Carrying a lower bound's operators from one geometry to the next: 5 electrons in 5 orbitals of the radical [CH2]N(C)C with its N–C4 bond stretched to 1.90 Å

The radical C₃H₈N (SMILES [CH2]N(C)C, with its heavy atoms numbered from the left), with its N–C4 bond stretched from 1.44 to 1.90 Å. Bond lengths in Å: C1–N 1.39; C4–H11 1.09. We keep 5 electrons in 5 localized ROHF/6-31G orbitals of the doublet, and freeze the other 28. Filled in the mean field: 1 = σ(C4–H11), 2 = σ(N–C4). Half filled: 3 = π*(C1–N). Empty: 4 = σ*(N–C4), 5 = σ*(C4–H11).

Let a_p and b_p remove an up and a down electron from orbital p, and E_pq = a_p†a_q + b_p†b_q. Then H = Σ h_pq E_pq + ½ Σ (pq|rs) (E_pq E_rs − δ_qr E_ps) is defined by these rounded integrals, with h_pq = h_qp and (pq|rs) = (qp|rs) = (rs|pq). Any others are set to zero. That can drop small repulsion integrals. With that and the rounding, this H is only a model of the active space. Energies are in millihartree.
h11 = −2219, h22 = −2078, h33 = −1204, h44 = −1693, h55 = −1337, h12 = −84, h13 = −6, h14 = 58, h15 = −145, h23 = −41, h24 = 63, h25 = −25, h34 = 65, h35 = −7, h45 = 48
(11|11) = 689, (11|22) = 342, (11|33) = 168, (11|44) = 401, (11|55) = 635, (22|22) = 571, (22|33) = 298, (22|44) = 544, (22|55) = 339, (33|33) = 496, (33|44) = 278, (33|55) = 169, (44|44) = 573, (44|55) = 399, (55|55) = 634
(12|12) = 13, (14|14) = 24, (15|15) = 158, (23|23) = 12, (24|24) = 168, (25|25) = 12, (34|34) = 9, (45|45) = 21
(11|12) = 3, (11|13) = 3, (11|14) = −3, (11|23) = 20, (11|24) = −103, (11|25) = 23, (11|34) = −26, (11|35) = 2, (11|45) = −8, (22|12) = 20, (22|13) = 2, (22|14) = −26, (22|15) = 67, (22|23) = 26, (22|24) = 64, (22|25) = −3, (22|34) = −11, (22|35) = 2, (22|45) = −12, (33|12) = 3, (33|14) = −8, (33|15) = 20, (33|23) = −24, (33|24) = 62, (33|25) = −6, (33|34) = 22, (33|35) = −3, (33|45) = −4, (44|12) = 17, (44|13) = 2, (44|14) = −20, (44|15) = 93, (44|23) = 28, (44|24) = 17, (44|25) = −3, (44|34) = −19, (44|35) = 2, (44|45) = −6, (55|13) = 3, (55|15) = −18, (55|23) = 21, (55|24) = −103, (55|25) = 19, (55|34) = −25, (55|45) = −3
(12|13) = 2, (12|14) = −17, (12|15) = 12, (12|24) = −5, (12|25) = 9, (12|34) = −2, (12|35) = 2, (12|45) = −13, (13|14) = −2, (13|45) = −2, (14|15) = −8, (14|25) = −12, (14|35) = −2, (14|45) = 19, (15|23) = 7, (15|24) = −38, (15|25) = −8, (15|34) = −8, (15|45) = 6, (23|24) = −6, (24|25) = −6, (24|34) = 19, (24|35) = 2, (24|45) = −7, (25|35) = 2, (25|45) = −14, (35|45) = −2

E₀ is the lowest energy of this finite-basis H for 5 electrons with total spin 1/2. ⟨H⟩ is linear in the moments γ_pq = ⟨E_pq⟩ and Γ(pq|rs) = ⟨E_pq E_rs⟩ − δ_qr γ_ps, the spin-free one- and two-electron reduced density matrices (RDMs). As H is real, we can take the state to be real, with γ_pq = γ_qp and Γ(pq|rs) = Γ(rs|pq) = Γ(qp|sr). Minimizing ⟨H⟩ over all values of the moments that meet a chosen set of necessary conditions is a semidefinite program, and gives a lower bound (the variational 2-RDM method, or bootstrap).

Our operators are the excitations E_pq, the triplet excitations M_pq = √6 b_p†a_q, the singlet pairs S_pq = b_q a_p + b_p a_q, the triplet pairs T_pq = √6 a_q a_p, the hole pairs S† and T†, and c_p = √2 a_p and c†. The square roots only clear fractions. Averaging a state over all directions of its spin leaves γ and Γ unchanged, so we always do so, for trial states too. Then γ and Γ determine the averages of our operators' products. Normal ordering gives
⟨M_pq†M_rs⟩ = 3δ_pr γ_qs − Γ(qp|rs) − 2Γ(qs|rp)
⟨S_pq†S_rs⟩ = Γ(pr|qs) + Γ(ps|qr)
For holes, add 2δ_pq w_rs + 2δ_rs w_pq − δ_ps w_rq − δ_rq w_ps to each Γ(pq|rs), where w = δ − γ.

The N-representability conditions that we impose are:
- Sum rules, two for the number of electrons and one for the total spin: Σ γ_pp = 5, Σ_r Γ(pq|rr) = 4γ_pq and Σ Γ(pq|qp) = −4.
- Box bounds: 0 ≤ γ_pp ≤ 2, 0 ≤ Γ(pp|qq) ≤ 4, and any other γ is within ±1 and Γ within ±2.
- ⟨A†A⟩ ≥ 0 for each single operator A above.
- The square O†O has ⟨O†O⟩ ≥ 0 for every real combination O of the operators in a chosen basis, so that their moment matrix ⟨A†B⟩ is positive semidefinite. It has a block for each type of operator, and the constant 1 counts as type E. Complete blocks give the P (S, T), Q (S†, T†) and G (E, M) conditions.

This H is small enough to diagonalize, so we do that first. To make a trial state, we take the main kets of the exact lowest state, and optimize and round their amplitudes. This trial state, which we don't normalize, gives an upper bound. In its kets, pq creates the singlet pair a_p†b_q† + a_q†b_p†, pp creates a_p†b_p†, and a lone p creates a_p†.
ψ = 500|11 22 3⟩ − 87|11 44 3⟩ − 46|22 55 3⟩ + 15|11 44 2⟩ + 8|44 55 3⟩ − 7|11 24 3⟩ − 7|12 45 3⟩ − 6|22 44 3⟩ − 5|11 33 2⟩ − 5|11 33 4⟩ + 4|15 24 3⟩ + 3|11 45 3⟩ − 3|12 44 3⟩ − 3|12 55 3⟩ + 3|22 45 3⟩ + 2|15 33 2⟩ + 2|15 44 3⟩
Its energy is U ≈ −6323.300, and its correlation energy, counted from its first ket, is 47. The orbitals hold 1.98, 1.94, 1.00, 0.06 and 0.02 electrons. By the gap we mean U minus the lower bound, and by a gain or loss a rise or fall of the lower bound. We also solve with complete blocks beforehand, and use that bound and E₀ to judge our progress and decide when to stop.

We start from the 68 operators that come nearest to annihilating ψ, and add 6 by a quick search that, after each solve, takes the candidate with the highest estimated gain per operator. That gives this basis:
Block E: all but the constant, E11, E22, E31, E32, E33, E43 and E53
Block M: all but M31, M32, M33, M41, M42, M43, M51, M52 and M53
Block S: all but S11, S12, S13 and S23
Block S†: all but S34†, S35†, S45† and S55†
Block T: all but T12, T13 and T23
Block T†: all but T34†, T35† and T45†
Block c: c4, c5
Block c†: c1†, c2†
The bound is then −6407.9.

At each step we look for single operators or small groups that would rule out the current minimizer, and shortlist them, mainly by cheap estimates that use ψ. We try each candidate by solving again, and keep the one that raises the bound most per operator. Those that we show or work through are picked afterwards: the winner, and a sample that favours large gains and violations. Choices are made before rounding, and ties or very near ties are broken arbitrarily. Gains, losses and computed bounds follow from the rounded gaps, so a very small gain or loss shows as zero. Moments, matrix entries, weights and other diagnostics are each rounded from unrounded values, so they can disagree in the last digits, or show as zero when small. Numbers are computed in floating point unless they are called proved. Proved bounds are rounded outwards, and the windows between them come from the printed numbers, as do percentages. By the minimizer we mean the optimal moments, taken near their analytic centre if they aren't unique.

The dual solution is a certificate: it writes ⟨H⟩ as the bound plus nonnegative terms, such as weighted squares. A term's slack is its value in ψ, so the slacks add up to the gap and show where the bound, or ψ, falls short. In a tight certificate, an operator's square can therefore have a large weight only if the operator nearly annihilates ψ. A certificate's split into squares isn't unique, so squares that we quote in different places can come from different splits. If a square averages to −v at the minimizer, forcing it up to zero should raise the bound by about kv²/2, where k is its stiffness. A new operator often gains more than that, since it allows other squares too. One extra solve gives the stiffness of every square: 1/k = gᵀ(∇²Φ)⁻¹g, where g is the gradient of that average with respect to the independent moments, and Φ = −μ Σ log det is the interior-point solver's barrier, summed over the blocks and scalar inequalities, at the central path's point with μ = gap/200.

Step 1. The gap is 84.6. We try 34 candidates, and show 8.
Terms with most slack, taking at most one from each block: the square of E15 + 0.41 E51 − 0.2 E24 + 0.17 E44 + … with weight 194 has 37.
(a) The minimizer has Γ(11|11) = 1.48 (1.98 in ψ), Γ(15|15) = −0.65 (−0.18 in ψ; coefficient 158 in ⟨H⟩, counting every term with this moment), γ11 = 1.74, γ55 = 0.25 and Γ(55|55) = 0.01. For O = S11† + 0.4 S55†,
⟨O†O⟩ = [4 − 4γ11 + 2Γ(11|11)] + 0.16[4 − 4γ55 + 2Γ(55|55)] + 1.6Γ(15|15) = 0.00 + 0.48 − 1.04 = −0.56, against 0.38 in ψ.
Adding S55† would give the enlarged matrix the lowest eigenvalue −0.53, whose eigenvector's square has stiffness 43, which suggests a gain of 6.0. It gains 28.3.
(b) The minimizer has Γ(13|33) = −1.00 (0.00 in ψ; coefficient 0 in ⟨H⟩), Γ(11|33) = 1.97, Γ(13|31) = −0.97 and Γ(33|33) = 0.00. For O = S33 + 0.8 S13,
⟨O†O⟩ = 2Γ(33|33) + 0.64[Γ(11|33) + Γ(13|31)] + 3.2Γ(13|33) = 0.00 + 0.64 − 3.20 = −2.56, against 0.63 in ψ.
Adding S13 would give eigenvalue −2.1 and stiffness 2.3, so we expect 5.1. It gains 7.2.
(c) The minimizer has γ34 = 0.99 (0.00 in ψ; coefficient 130 in ⟨H⟩), γ33 = 1.00, γ44 = 0.22, Γ(33|44) = 0.16, Γ(34|43) = 0.06, Γ(34|44) = 0.00 and Γ(44|44) = 0.18. For O = M44 − 0.7 M43,
⟨O†O⟩ = [3γ44 − 3Γ(44|44)] + 0.49[3γ33 − 2Γ(33|44) − Γ(34|43)] − 1.4[3γ34 − 3Γ(34|44)] = 0.12 + 1.28 − 4.16 = −2.76, against 1.4 in ψ.
Adding M43 would give eigenvalue −3.3 and stiffness 0.75, so we expect 4.1. It gains 3.8.
Gains from other candidates: E33 → 23.2; M31 → 4.9; M32 → 4.2; M33 → 7.7; S11 → 21.1.
We keep S55†, which puts a singlet pair into σ*(C4–H11). The new certificate has S55† in the square of S11† + 0.26 S55† + 0.08 S22† − 0.07 S12† + …, with weight 94, and its cross terms with S55† supply 99 of the coefficient 158 of Γ(15|15) in ⟨H⟩.

In tables, O combines the new operators, and perhaps some already in the basis, so that its square has a negative average at the minimizer.

Steps 2 to 7, showing only what we keep:
step | gap | add | O | ⟨O†O⟩ | in ψ | gain
2 | 56.3 | E33 | E13 + E33 + E35 | −2.9 | 1.0 | 17.7
3 | 38.6 | E11 | E24 + 0.9 E33 − 0.5 E11 + 0.3 E42 | −0.30 | 0.059 | 23.3
4 | 15.34 | S11 | S55 + 0.1 S11 | −0.052 | 0.0006 | 3.23
5 | 12.11 | E43 | E15 − 0.2 E43 + 0.1 E51 | −0.045 | 0.041 | 2.12
6 | 9.99 | E32 | E15 + 0.3 E32 | −0.092 | 0.10 | 2.56
7 | 7.43 | M42, M51 | M15 − M24 + 0.2 M42 − 0.2 M51 | −0.26 | 0.058 | 2.18

With 8 operators added, the gap is 5.25. We stop here, and accept this gap against the 2.120 that complete blocks would leave. We try removing each operator in turn, and drop 17 that add little. We keep these, with a gap of 5.65:
Block E: all but the constant, E22, E31 and E53
Block M: M11, M12, M13, M15, M22, M23, M24, M34, M35, M42, M44, M51, M55
Block S: all but S12, S13, S14, S23 and S35
Block S†: all but S25†, S34†, S35† and S45†
Block T: T14, T15, T24, T25, T34
Block T†: T14†, T15†, T24†, T25†

The sum-of-squares certificate for the conditions that we chose, rounded to rational numbers and verified in exact arithmetic, proves E₀ ≥ −6328.95. These are some of its main squares:
weight | operator | slack
344 | E15 − 0.14 E24 − 0.12 E33 + 0.1 E51 + … | 0.4
170 | E24 + 0.51 E33 − 0.26 E55 − 0.24 E11 + … | 0.3
72 | S22† + 0.64 S24† + 0.18 S23† + 0.18 S44† + … | 0.2
48 | S24 + 0.75 S44 + 0.23 S34 + 0.22 S15 + … | 0.4
To see why E15 and E51 go together, note that E15|22 55 3⟩ = E51|11 22 3⟩. These kets have amplitudes −46 and 500 in ψ, so they cancel in E15 + 0.092 E51. Its square averages to 0.0020 in ψ, against 0.019 for E15 alone.
The sum E11 + E55 counts the electrons in σ(C4–H11) and σ*(C4–H11) together, and that number fluctuates much less than its parts: its variance is 0.00083 in ψ, against 0.035 for E55 alone.
Note that S22†|11 44 3⟩ = S44†|11 22 3⟩. These kets have amplitudes −87 and 500 in ψ, so they cancel in S22† + 0.17 S44†. Its square averages to 0.0009 in ψ, against 0.12 for S22† alone.

With the trial state, we have proved −6328.95 ≤ E₀ ≤ −6323.29, a window of 5.66, or 12% of ψ's correlation energy. Our earlier diagonalization gave E₀ ≈ −6323.52, so the lower bound is off by 5.43 and the upper by 0.23.

The next geometry: 5 electrons in 5 orbitals of the radical [CH2]N(C)C with its N–C4 bond stretched to 2.25 Å. We number each geometry's orbitals to match the last as well as we can, by their names, integrals and mean-field density, and carry each operator over by those numbers. H now has these integrals:
h11 = −2151, h22 = −1801, h33 = −1181, h44 = −1610, h55 = −1265, h12 = −49, h13 = −12, h14 = 43, h15 = −122, h23 = −58, h24 = 63, h25 = −20, h34 = 122, h35 = −14, h45 = 50
(11|11) = 689, (11|22) = 305, (11|33) = 166, (11|44) = 376, (11|55) = 635, (22|22) = 485, (22|33) = 299, (22|44) = 472, (22|55) = 299, (33|33) = 473, (33|44) = 280, (33|55) = 165, (44|44) = 510, (44|55) = 370, (55|55) = 634
(12|12) = 12, (13|13) = 2, (14|14) = 24, (15|15) = 158, (23|23) = 21, (24|24) = 161, (25|25) = 10, (34|34) = 24, (45|45) = 19
(11|12) = −4, (11|15) = 2, (11|23) = 40, (11|24) = −107, (11|25) = 22, (11|34) = −54, (11|35) = 9, (11|45) = −5, (22|12) = 17, (22|13) = 6, (22|14) = −20, (22|15) = 54, (22|23) = 26, (22|24) = 71, (22|25) = −5, (22|34) = −19, (22|45) = −9, (33|12) = 5, (33|13) = 2, (33|14) = −7, (33|15) = 19, (33|23) = −44, (33|24) = 57, (33|25) = −5, (33|34) = 46, (33|35) = −5, (33|45) = −5, (44|12) = 15, (44|13) = 6, (44|14) = −17, (44|15) = 83, (44|23) = 36, (44|24) = 19, (44|25) = −4, (44|34) = −36, (44|35) = 2, (44|45) = −4, (55|12) = −6, (55|14) = 2, (55|15) = −19, (55|23) = 39, (55|24) = −105, (55|25) = 18, (55|34) = −52, (55|35) = 7
(12|13) = 4, (12|14) = −17, (12|15) = 13, (12|23) = 2, (12|24) = −3, (12|25) = 7, (12|34) = −3, (12|35) = 3, (12|45) = −12, (13|14) = −6, (13|15) = 5, (13|25) = 3, (13|45) = −4, (14|15) = −8, (14|23) = −2, (14|24) = 2, (14|25) = −10, (14|34) = 2, (14|35) = −4, (14|45) = 18, (15|23) = 12, (15|24) = −37, (15|25) = −9, (15|34) = −16, (15|35) = −2, (15|45) = 6, (23|24) = −16, (23|34) = −14, (24|25) = −6, (24|34) = 32, (24|45) = −7, (25|34) = −2, (25|35) = 4, (25|45) = −12, (34|35) = −2, (35|45) = −5

As before, we first diagonalize H, solve with complete blocks, and make a trial state:
ψ = 200|11 22 3⟩ − 51|11 44 3⟩ − 18|22 55 3⟩ + 15|11 44 2⟩ + 14|11 23 4⟩ − 7|11 33 4⟩ − 5|11 22 4⟩ + 5|44 55 3⟩ − 3|12 45 3⟩ + 2|11 45 3⟩ − 2|22 44 3⟩ − 2|22 45 1⟩ + |15 24 3⟩ + |15 44 3⟩ − |23 55 4⟩
Its energy is U ≈ −5870.683, and its correlation energy, counted from its first ket, is 63. The orbitals hold 1.98, 1.86, 1.00, 0.14 and 0.02 electrons.

With the same 65 operators, the bound is −5889.22 and the gap is 18.54. This is what removing some of them would lose, for the last H and for this one:
operator | loss before | loss now
E14 | 1.08 | 1.22
E33 | 253.4 | 334
M24 | 1.12 | 0.93
S45 | 0.67 | 1.09
T15† | 0.36 | 0.39
T24† | 0.37 | 0.24
T25† | 0.57 | 0.38

Step 1. The gap is 18.54. We try 40 candidates, and show 7.
Slack in each block or other part of the certificate, leaving out any that rounds to zero: single operators 0.1, E 10.8, M 1.3, S 2.2, S† 3.2, T 0.3, T† 0.6.
add | lowest eigenvector of the enlarged matrix | eigenvalue −v | eigenvector's square in ψ | k | kv²/2 | gain
1 | 0.5 E24 − 0.3 E55 − 0.3 E35 + 0.7 + … | −0.022 | 0.016 | 6600 | 1.6 | 7.30
E22 | 0.5 E22 + 0.4 E24 + 0.4 E44 − 0.4 E11 + … | −0.094 | 0.036 | 460 | 2.0 | 7.30
M33 | 0.6 M24 − 0.4 M23 − 0.4 M22 + 0.2 M33 + … | −0.065 | 0.13 | 81 | 0.17 | 0.48
M53 | 0.7 M15 − 0.4 M44 − 0.4 M55 + 0.05 M53 + … | −0.0060 | 0.023 | 56 | <0.01 | 0.02
S23 | 0.6 S44 + 0.4 S33 + 0.4 S23 + 0.4 S24 + … | −0.21 | 0.10 | 140 | 3.1 | 4.27
S34† | 0.5 S11† + 0.4 S22† − 0.4 S34† + 0.4 S24† + … | −0.20 | 0.12 | 85 | 1.7 | 3.79
T23† | 0.9 T24† − 0.4 T23† − 0.05 T25† − 0.04 T15† + … | −0.041 | 0.020 | 250 | 0.21 | 0.58
We keep the constant.

With 1 operator added, the gap is 11.24. We stop here, and accept this gap against the 5.05 that complete blocks would leave. We try removing each operator in turn, and drop 13 that add little. We keep these, with a gap of 11.92:
Block E: all but E22, E31 and E53
Block M: M11, M13, M15, M22, M23, M24, M34, M35, M42, M44, M51, M55
Block S: S11, S22, S24, S33, S34, S44, S45, S55
Block S†: S11†, S15†, S22†, S23†, S24†, S33†, S44†, S55†
Block T: T14, T15

The sum-of-squares certificate for the conditions that we chose, rounded to rational numbers and verified in exact arithmetic, proves E₀ ≥ −5882.61. These are some of its main squares:
weight | operator | slack
406 | E15 + 0.11 E51 − 0.09 E24 + 0.18 + … | 1.2
282 | E11 + E55 − 0.49 E24 − 2.14 + … | 0.9
98 | E24 + 0.28 E42 − 0.18 E45 − 0.18 E12 + … | 0.6
61 | M15 + 0.35 M11 + 0.28 M55 + 0.11 M13 + … | 0.3
Note that E15|22 55 3⟩ = E51|11 22 3⟩. These kets have amplitudes −18 and 200 in ψ, so they cancel in E15 + 0.09 E51. Its square averages to 0.0015 in ψ, against 0.017 for E15 alone.

With the trial state, we have proved −5882.61 ≤ E₀ ≤ −5870.68, a window of 11.93, or 19% of ψ's correlation energy. Our earlier diagonalization gave E₀ ≈ −5871.72, so the lower bound is off by 10.89 and the upper by 1.04.

Here is a summary, with the gap that each H has if we give it the final basis, or complete blocks:
N–C4 in Å | gap at first | added | dropped | kept | gap then | with the final basis | with complete blocks
1.9 | 84.6 | 8 | 17 | 65 | 5.65 | 5.06 | 2.120
2.25 | 18.54 | 1 | 13 | 53 | 11.92 | 11.92 | 5.05